Order of two Bloch levels at Γ in a simple cubic lattice with space group P4₁32

A particle in the infinite continuum has H = −∇² + V, with

V = 0.8 C₁
C₁ = sin 2x sin y − sin 2x cos z + cyclic

Lengths are in units of a/2π and energies of (2πħ/a)²/2m, for a cube of side a. Reciprocal vectors G = (h, j, l) have integer entries, and |G|² = h² + j² + l².

At Bloch vector k = (0, 0, 0), sector A is even under (x, y, z) → (x + π/2, −z + π/2, y + 3π/2), and odd under (−x, y + π, −z + π). Sector B is even under (y + 3π/2, x + π/2, −z + π/2), and odd under (−y + π/2, x + 3π/2, z + π/2). Bound their lowest levels, E_A and E_B, and Δ = E_B − E_A. “+ cyclic” adds the two images, under x → y → z → x, of all the terms before it in its sum.

Bounds are rounded outwards (lower ones down, upper ones up), and each term in a sum's upper bound is rounded up. Percentages, and bounds on Δ for this V, come from the printed numbers.

Term by term V ≥ −(0.8×6) = −4.8, and subdividing the cell proves V ≥ v = −3.4.

Sector A has symmetrized waves of kinetic energy 1, 2, 3, …, of which six are needed.

function | kinetic energy t | mean square
f₁ = sin y + cos z | 1 | 1
f₂ = cos x cos y − sin x sin z | 2 | 1/2
f₃ = cos x sin 2y cos z − sin x sin y sin 2z | 6 | 1/4
f₄ = sin 2x cos 2y + sin 2x cos 2z | 8 | 1/2
f₅ = cos x cos 3y + sin x sin 3z | 10 | 1/2
f₆ = cos 3y sin z + cos y sin 3z | 10 | 1/2

C₁f₁ = −(1/2) f₂ − f₃ − (1/2) f₄ + (1/2) f₅ − (1/2) f₆
Vf₁ = −0.4 f₂ − 0.8 f₃ − 0.4 f₄ + 0.4 f₅ − 0.4 f₆

So f₁ has energy θ = 1, and squared couplings (after normalization) w₂ = 0.4²/2 = 0.08, w₃ = 0.8²/4 = 0.16, w₄ = 0.4²/2 = 0.08, w₅ = 0.4²/2 = 0.08 and w₆ = 0.4²/2 = 0.08. W = V − v is nonnegative with mean 3.4 in f₁, so Cauchy–Schwarz gives W ≥ |Wf₁⟩⟨Wf₁|/⟨f₁, Wf₁⟩ (Aronszajn). This rank-one term lifts the lowest level of −∇² + v from −2.4 to at least E, for any E between that and the next level, −1.4, at which Σ w/(t + v − E) ≤ 3.4²/(E + 2.4) − 3.4. At E = −1.41 the left side is 0.08/0.01 + 0.16/4.01 + 0.08/6.01 + 0.16/8.01 ≤ 8.000 + 0.040 + 0.014 + 0.020 = 8.074 and the right is at least 8.276, so E_A ≥ −1.41. V averages 0 in f₂, so f₁ + u f₂ has energy (1 − 0.4 u + u²)/(1 + 0.5 u²), and u = 0.37 gives E_A ≤ 0.93.

Sector B starts at t = 1, 2, 2, …, of which ten are needed.

function | t | mean square
g₁ = sin x − cos y | 1 | 1
g₂ = cos x sin y | 2 | 1/4
g₃ = cos x cos z + sin y sin z | 2 | 1/2
g₄ = sin 2z | 4 | 1/2
g₅ = sin 2x cos y cos z + sin x sin 2y sin z | 6 | 1/4
g₆ = sin x cos y sin 2z | 6 | 1/8
g₇ = sin 2x sin 2y | 8 | 1/4
g₈ = cos 2x sin 2z − cos 2y sin 2z | 8 | 1/2
g₉ = cos 3x sin y − cos x sin 3y | 10 | 1/2
g₁₀ = cos 3x cos z − sin 3y sin z | 10 | 1/2

C₁g₁ = g₂ − (1/2) g₃ + g₄ + g₅ − 2 g₆ − g₇ − (1/2) g₈ − (1/2) g₉ + (1/2) g₁₀
Vg₁ = 0.8 g₂ − 0.4 g₃ + 0.8 g₄ + 0.8 g₅ − 1.6 g₆ − 0.8 g₇ − 0.4 g₈ − 0.4 g₉ + 0.4 g₁₀

Here θ = 1, and w₂ = 0.8²/4 = 0.16, w₃ = 0.4²/2 = 0.08, w₄ = 0.8²/2 = 0.32, w₅ = 0.8²/4 = 0.16, w₆ = 1.6²/8 = 0.32, w₇ = 0.8²/4 = 0.16, w₈ = 0.4²/2 = 0.08, w₉ = 0.4²/2 = 0.08 and w₁₀ = 0.4²/2 = 0.08. Now W has mean 3.4, and E = −1.43 lies between −2.4 and −1.4. The sum is 0.24/0.03 + 0.32/2.03 + 0.48/4.03 + 0.24/6.03 + 0.16/8.03 ≤ 8.000 + 0.158 + 0.120 + 0.040 + 0.020 = 8.338, against 3.4²/0.97 − 3.4 ≥ 8.517, so E_B ≥ −1.43. V averages 0 in g₂, so g₁ + u g₂ has energy (1 + 0.4 u + 0.5 u²)/(1 + 0.25 u²), and u = −0.7 gives E_B ≤ 0.86.

So far −2.36 ≤ Δ ≤ 2.27, which leaves the order open. Now let P project on a sector's n functions of least kinetic energy, listed above or not. Ritz's upper bound ignores the rest. Schur's lower bound keeps the couplings to them, but lowers V to −3.4 among them. Aronszajn's lowers W = V + 3.4 ≥ 0 to WP(PWP)⁻¹PW, and also bounds the second level, which Temple's inequality needs.

sector | n | Ritz (upper) | Schur | Aronszajn | Temple | (upper − best lower)/splitting | time
A | 1 | 1.00 | −1.44 | −1.41 | no bound | 677% | 4 ms
A | 3 | 0.93 | 0.78 | 0.79 | 0.18 | 39% | 4 ms
A | 9 | 0.896 | 0.843 | 0.845 | 0.656 | 14% | 4 ms
A | 20 | 0.86652 | 0.86566 | 0.86568 | 0.85799 | 0.24% | 5 ms
A | 44 | 0.865950 | 0.865854 | 0.865855 | 0.864323 | 0.027% | 9 ms
A | 98 | 0.86586974 | 0.86586934 | 0.86586935 | 0.86585840 | 0.00011% | 23 ms
B | 1 | 1.00 | −1.51 | −1.43 | no bound | 682% | 3 ms
B | 3 | 0.81 | −0.62 | −0.47 | no bound | 359% | 4 ms
B | 8 | 0.68 | 0.34 | 0.39 | −0.45 | 81% | 4 ms
B | 20 | 0.522 | 0.505 | 0.505 | 0.394 | 4.8% | 5 ms
B | 44 | 0.51036 | 0.50952 | 0.50955 | 0.49797 | 0.23% | 9 ms
B | 102 | 0.5096575 | 0.5096536 | 0.5096536 | 0.5095481 | 0.0011% | 23 ms

Hence −0.35621614 ≤ Δ ≤ −0.35621185, and B is lower. Among all the levels at this k (uncertified), E_A is shared by bands 5 to 7 and E_B is shared by bands 2 to 4.

First-order perturbation theory gives Δ = 0, missing the splitting. Second order gives 1 − 0.08/1 − 0.16/5 − 0.08/7 − 0.16/9 ≈ 0.8588 for A, which is provably too low, by about 2.0% of |Δ|. For B it gives 1 − 0.24/1 − 0.32/3 − 0.48/5 − 0.24/7 − 0.16/9 ≈ 0.5053, which is provably too low, by about 1.2% of |Δ|.

With λV in place of V, the two unrounded second-order sums predict Δ ≈ −0.3535 λ².

λ | predicted | certified Δ
−1 | −0.354 | [−0.357, −0.356]
0.25 | −0.0221 | [−0.0222, −0.0221]
0.5 | −0.0884 | [−0.0890, −0.0889]
1 | −0.354 | [−0.357, −0.356]
2 | −1.41 | [−1.32, −1.31]
4 | −5.66 | [−3.96, −3.95]